Choosing moments to bound the energy of a five-site cluster with six bonds in the Hubbard model

The five sites have one orbital each, and the six bonds are 1–2–3–4–5, 1–4 and 1–5. The Hamiltonian is H = −Σ tᵢⱼhᵢⱼ + U Σ nᵢ↑nᵢ↓, where hᵢⱼ = Σσ (c†ᵢσ cⱼσ + h.c.) hops along a bond. The hopping tᵢⱼ is 1.5 on 1–5 and 4–5, and 1 on the other bonds, with U = 4.

E₀ is the lowest energy of this finite lattice model with four electrons. Which of 11 families of constraints raise a lower bound on it most cheaply?

Bounds are rounded outwards (lower ones down, upper ones up), and in the table of candidates, shares between 1.5% and 2% are rounded down. Unless stated otherwise, gaps and percentages come from the printed numbers, and those marked ≤ are rounded up.

The one-electron levels are −3, −0.823, 0, 1.823 and 2, so four free electrons close a shell below a gap of 0.823, at a total of −7.65. With the interaction, the best determinant found, which breaks spin symmetry with |n↑ − n↓| up to 0.84, gives E₀ ≤ −4.99479, and a numerical eigenvector of spin 0 over 100 determinants gives E₀ ≤ −5.53118. Their difference, 0.53639, serves as the correlation energy.

A ground state makes the matrix ⟨A†B⟩ positive semidefinite for A, B in any list of operators, and has ⟨A†(Σnᵢ − 4)⟩ = 0, so the least ⟨H⟩ under these conditions is a lower bound. The first list has 1, cᵢσ, nᵢ, nᵢ↑nᵢ↓, cᵢ↑cᵢ↓, the spins Sᵢ and their adjoints. Averaging over spin rotations and the symmetry (1↔4, 2↔3) leaves 46 unknown moments, and the bound is −7.64576, which up to rounding is no better than dropping the interaction. No state has the optimal moments found. They make site 2 empty, single and double with probabilities p₀ = 0.051, p₁ = 0.949 and p₂ = 0.000, for which Cauchy–Schwarz limits √(⟨h₁₂⟩² + ⟨h₂₃⟩²) to √(8p₁)(√p₀ + √p₂) = 0.62, yet they have √(0.286² + 1.899²) = 1.92.

At site 1 the equations of motion are
  [c₁↑, H] = −c₂↑ − c₄↑ − 1.5c₅↑ + 4n₁↓c₁↑,
  [n₁↓c₁↑, H] = 4n₁↓c₁↑ − (n₁↓c₂↑ − S⁻₁c₂↓ + c†₂↓c₁↑c₁↓) − (n₁↓c₄↑ − S⁻₁c₄↓ + c†₄↓c₁↑c₁↓) − 1.5(n₁↓c₅↑ − S⁻₁c₅↓ + c†₅↓c₁↑c₁↓).
They suggest some of these 11 candidates, each taken together with adjoints, spin-rotated images and i ↔ j:
- Hubbard operators: nᵢ↓cᵢ↑ on the 5 sites
- hops: Σσ c†ᵢσ cⱼσ on the 6 bonds
- singlet pairs: cᵢ↑cⱼ↓ − cᵢ↓cⱼ↑ on the 6 bonds
- spin-dressed electrons: Sᶻᵢcⱼ↑ + S⁻ᵢcⱼ↓ on the 6 bonds
- pair-dressed holes: c†ⱼ↓cᵢ↑cᵢ↓ on the 6 bonds
- electron triples: cᵢ↑cᵢ↓cⱼ↑ on the 6 bonds
- spin-dressed Hubbard operators: Sᶻᵢ(nⱼ↓ − ½)cⱼ↑ + S⁻ᵢ(nⱼ↑ − ½)cⱼ↓ on the 6 bonds
- distant charge dressings: nᵢcₖ↑ on the 4 pairs i, k two bonds apart
- distant pairs: cᵢσ cₖσ′ on the 4 pairs i, k two bonds apart
- two-site density matrices: ρ ⪰ 0 on the 6 bonds
- four-site density matrices: ρ ⪰ 0 on the 5 connected sets of four

Each round tries every candidate left. The table gives the share of the remaining gap that it closes, and in brackets the moments that it adds. Of those that close at least 2% and a third of the round's largest share, the best per added moment is kept. A row ends when its family is kept. We stop after six rounds. Figures for sets whose bounds aren't printed use unrounded values.

candidate | round 1 | round 2 | round 3 | round 4 | round 5 | round 6
Hubbard operators | 77% (16) | 55% (6)
hops | 42% (44) | 7% (38) | 1% (38) | 1.5% (34) | 2% (34) | 3% (24)
singlet pairs | 46% (25) | 5% (19) | 1% (19) | 0% (19) | 0% (19) | 4% (6)
spin-dressed electrons | 0% (56) | 25% (46) | 75% (61)
pair-dressed holes | 57% (48) | 21% (42) | 15% (60) | 28% (83) | 37% (115)
electron triples | 0% (53) | <0.1% (45) | 0% (45) | 0.3% (40) | 1% (40) | 7% (11)
spin-dressed Hubbard operators | 0% (68) | 3% (58) | 19% (61) | 49% (73)
distant charge dressings | 1% (31) | 0% (31) | 20% (37) | 7% (65) | 10% (82) | 22% (104)
distant pairs | 3% (18) | 1% (18) | 7% (14) | 4% (14) | 3% (14) | 2% (8)
two-site density matrices | 56% (10)
four-site density matrices | >99.9% (1916) | >99.9% (1906) | >99.9% (1900) | >99.9% (1839) | >99.9% (1766) | >99.9% (1651)

round | added | moments | largest block | seconds for the kept set | E₀ ≥ | gap/correlation energy
1 | two-site density matrices | 56 | 6 | 0.07 | −6.45301 | 172%
2 | Hubbard operators | 62 | 6 | 0.08 | −5.94977 | 78%
3 | spin-dressed electrons | 123 | 12 | 0.06 | −5.63396 | 19%
4 | spin-dressed Hubbard operators | 196 | 18 | 0.07 | −5.58403 | 9.9%
5 | pair-dressed holes | 311 | 24 | 0.1 | −5.56473 | 6.3%
6 | four-site density matrices | 1962 | 24 | 8.8 | −5.53119 | ≤0.01%

The spin-dressed electrons work together with the two-site density matrices: they raise the bound by under 0.001 in round 1, but by 0.226 in round 2. Once the spin-dressed electrons are in, the gain from four-site density matrices falls from 0.419 to 0.103.

Here are some uncertified moments of the optima found, beside the symmetry-averaged trial state's. Some spin correlations are left out.

moment | round 1 | round 2 | round 6 | trial state
⟨n₁⟩ | 0.723 | 0.721 | 0.654 | 0.654
⟨n₂⟩ | 0.903 | 0.903 | 0.960 | 0.960
⟨n₅⟩ | 0.748 | 0.753 | 0.772 | 0.772
⟨n₁↑n₁↓⟩ | 0.021 | 0.054 | 0.054 | 0.054
⟨n₂↑n₂↓⟩ | 0.017 | 0.041 | 0.059 | 0.059
⟨n₅↑n₅↓⟩ | 0.034 | 0.064 | 0.088 | 0.088
⟨h₁₂⟩ | 0.923 | 0.641 | 0.327 | 0.327
⟨h₁₄⟩ | 0.810 | 0.945 | 1.176 | 1.176
⟨h₁₅⟩ | 1.131 | 1.204 | 1.242 | 1.242
⟨h₂₃⟩ | 0.849 | 1.130 | 1.230 | 1.230
⟨S₁·S₂⟩ | – | – | −0.029 | −0.029
⟨S₁·S₄⟩ | – | – | −0.186 | −0.186
⟨S₁·S₅⟩ | – | – | −0.205 | −0.205
⟨S₂·S₃⟩ | – | – | −0.594 | −0.594

The mean occupations per one-electron orbital, each rounded on its own, are:

level | round 1 | round 2 | round 6 | trial state
−3.000 | 1.973 | 1.956 | 1.914 | 1.914
−0.823 | 1.224 | 1.435 | 1.629 | 1.629
0.000 | 0.789 | 0.568 | 0.304 | 0.304
1.823 | 0.007 | 0.023 | 0.045 | 0.045
2.000 | 0.008 | 0.019 | 0.107 | 0.107

With the multipliers checked in interval arithmetic, the families kept give −5.53119 ≤ E₀ ≤ −5.53118. For other values of U, here is the bracket with the first list and Hubbard operators, and the share of it that one more family closes. Families that would need 1800 moments or more in the original model are left out.

U | −8 | −2 | 1 | 2 | 8 | 16
E₀ ≤ | −18.726 | −9.684 | −6.904 | −6.328 | −4.659 | −3.928
E₀ ≥ | −19.130 | −9.845 | −6.978 | −6.562 | −5.398 | −4.805
hops | 0% | 0% | 0% | 0% | 0% | 0%
singlet pairs | 0% | 0% | 0% | 2% | <0.1% | 0%
spin-dressed electrons | 20% | 36% | 81% | 81% | 75% | 72%
pair-dressed holes | 22% | 26% | 35% | 24% | 9% | 6%
electron triples | 0% | 0% | 0% | 0% | 0.3% | 5%
spin-dressed Hubbard operators | 10% | 12% | 21% | 21% | 27% | 41%
distant charge dressings | 11% | 35% | 27% | 21% | 13% | 9%
distant pairs | 0% | 0% | 0% | 0% | 0% | 0%
two-site density matrices | 2% | 2% | 10% | 11% | 34% | 56%